Adding strictly correlated electrons to 6 sites of a square lattice

A finite lattice model has any number of electrons, at most one per site. The sites are A (1,0), B (0,1), C (1,1), D (0,2), E (1,2), F (1,3):

    A
  B C
  D E
    F

The softened Coulomb pair energy 500/√(r² + 4) is rounded to w = 224, 204, 177, 167, 139 at squared distances r² = 1, 2, 4, 5, 9. For 0 ≤ x ≤ 0.7 the mean occupations are ρ = A x, B 0.6, C 0.6, D 0.3 + x, E 0.6, F x. A plan is a mixture of configurations (lists of occupied sites) with these means, and V(x) is the least mean repulsion of any plan.

The pair energies are
    B   C   D   E   F
A 204 224 167 177 139
B     224 224 204 167
C         204 224 177
D             224 204
E                 224

Lower bounds. For a potential u on the sites, let c be the least of repulsion minus summed u over the 64 configurations. Averaging over a plan gives V(x) ≥ c + Σ u_i ρ_i(x), a line of slope u_A + u_D + u_F. Each u below is optimal at the stated x, and a configuration that attains c is in brackets.
1. At x = 0, u = (381, 428, 448, 408, 428, 344) has c = 585 − 1237 = −652 (ABE) and Σuρ = 904.8 + 1133x, so V ≥ 252.8 + 1133x.
2. At x = 0.7, u = (714, 799, 818, 819, 838, 734) has c = 1934 − 3904 = −1970 (ABDEF) and Σuρ = 1718.7 + 2267x, so V ≥ −251.3 + 2267x.
3. Lines 1 and 2 cross at x ≈ 0.44, where u = (547, 621, 631, 621, 631, 547) has c = 1105 − 2336 = −1231 (ABDF) and Σuρ = 1316.1 + 1715x, so V ≥ 85.1 + 1715x.
4. Lines 1 and 3 cross at x ≈ 0.29, where u = (364, 448, 448, 448, 448, 364) has c = 568 − 1260 = −692 (ADE) and Σuρ = 940.8 + 1176x, so V ≥ 248.8 + 1176x.
5. Lines 2 and 3 cross at x ≈ 0.61, where u = (567, 652, 671, 672, 691, 587) has c = 1200 − 2582 = −1382 (ABDE) and Σuρ = 1410 + 1826x, so V ≥ 28 + 1826x.
6. Lines 1 and 4 cross at x ≈ 0.09, where u = (381, 428, 448, 411, 431, 347) has c = 585 − 1240 = −655 (ABE) and Σuρ = 907.5 + 1139x, so V ≥ 252.5 + 1139x.
7. Lines 3 and 4 cross at x ≈ 0.30, where u = (537, 621, 621, 621, 621, 537) has c = 1105 − 2316 = −1211 (ABDF) and Σuρ = 1304.1 + 1695x, so V ≥ 93.1 + 1695x.
8. Lines 3 and 5 cross at x ≈ 0.51, where u = (558, 643, 653, 643, 653, 558) has c = 1200 − 2497 = −1297 (ABDE) and Σuρ = 1362.3 + 1759x, so V ≥ 65.3 + 1759x.
9. Lines 5 and 8 cross at x ≈ 0.56, where u = (558, 643, 653, 663, 673, 578) has c = 1200 − 2537 = −1337 (ABDE) and Σuρ = 1380.3 + 1799x, so V ≥ 43.3 + 1799x.

Upper bounds. At both ends, and wherever the highest line changes, a plan attains it:
x = 0: 0.4 BE + 0.3 CD + 0.1 BC + 0.1 BCE + 0.1 CE costs 0.4·204 + 0.3·204 + 0.1·224 + 0.1·652 + 0.1·224 = 252.8.
Lines 1 and 6, x = 0.3/6 = 0.05: 0.35 BE + 0.35 CD + 0.15 BCE + 0.05 ABE + 0.05 BCF + 0.05 CE costs 0.35·204 + 0.35·204 + 0.15·652 + 0.05·585 + 0.05·568 + 0.05·224 = 309.45.
Lines 6 and 4, x = 3.7/37 = 0.1: 0.3 BE + 0.3 CD + 0.2 BCE + 0.1 ADE + 0.1 BCF costs 0.3·204 + 0.3·204 + 0.2·652 + 0.1·568 + 0.1·568 = 366.4.
Lines 4 and 7, x = 155.7/519 = 0.3: 0.3 ADE + 0.3 BCF + 0.1 BCD + 0.1 BCE + 0.1 BDE + 0.1 CDE costs 0.3·568 + 0.3·568 + 0.1·652 + 0.1·652 + 0.1·652 + 0.1·652 = 601.6.
Lines 7 and 3, x = 8/20 = 0.4: 0.3 ABDF + 0.3 CDE + 0.2 BCE + 0.1 ADE + 0.1 BCF costs 0.3·1105 + 0.3·652 + 0.2·652 + 0.1·568 + 0.1·568 = 771.1.
Lines 3 and 8, x = 19.8/44 = 0.45: 0.35 ABDF + 0.35 CDE + 0.2 BCE + 0.05 ABEF + 0.05 ACDF costs 0.35·1105 + 0.35·652 + 0.2·652 + 0.05·1115 + 0.05·1115 = 856.85.
Lines 8 and 9, x = 22/40 = 0.55: 0.25 CDE + 0.2 ABDE + 0.2 BCDF + 0.15 ABEF + 0.15 ACDF + 0.05 ABDF costs 0.25·652 + 0.2·1200 + 0.2·1200 + 0.15·1115 + 0.15·1115 + 0.05·1105 = 1032.75.
Lines 9 and 5, x = 15.3/27 = 17/30: 7/30 ABDE + 7/30 BCDF + 0.2 CDE + 1/6 ACDF + 2/15 ABEF + 1/30 ADEF costs (7/30)·1200 + (7/30)·1200 + 0.2·652 + (1/6)·1115 + (2/15)·1115 + (1/30)·1135 = 15941/15.
Lines 5 and 2, x = 279.3/441 = 19/30: 7/30 ACDF + 0.2 BCDE + 1/6 ABDE + 1/6 ADEF + 1/6 BCDF + 1/15 ABEF costs (7/30)·1115 + 0.2·1304 + (1/6)·1200 + (1/6)·1135 + (1/6)·1200 + (1/15)·1115 = 17767/15.
x = 0.7: 0.3 ACDF + 0.2 ABDEF + 0.2 BCDE + 0.1 ABDE + 0.1 ADEF + 0.1 BCDF costs 0.3·1115 + 0.2·1934 + 0.2·1304 + 0.1·1200 + 0.1·1135 + 0.1·1200 = 1335.6.
Mixing neighbouring plans attains it in between, so V is exact throughout. Its greatest sag below its end-to-end chord is 115.26, and relative to that the largest gap was 79% with 2 lines, 9.1% with 3 or 4, 2.5% with 5 to 7 and 0.23% with 8.

At a kink two potentials are optimal, so their difference stops a combination of counts n from fluctuating:
x | slope | in every optimal plan
0.05 | 1133 → 1139 | n(DEF) = 1
0.1 | 1139 → 1176 | 37n(D) + 20n(B) + 17n(EF) − 17n(A) = 37, and also n(BD) = 1
0.3 | 1176 → 1695 | n(ABCDEF) = 3
0.4 | 1695 → 1715 | n(ACEF) = 2
0.45 | 1715 → 1759 | 2n(BCDE) + n(AF) = 6
0.55 | 1759 → 1799 | n(DEF) = 2
17/30 | 1799 → 1826 | 2n(CE) + n(ABDF) = 5
19/30 | 1826 → 2267 | n(ABCDEF) = 4
For any bias b between 1176 and 1695, V(x) − bx is least at x = 0.3. Of the slope's overall rise of 1134, the kinks where the total number is sharp carry 519 at x = 0.3 (three electrons) and 441 at x = 19/30 (four electrons).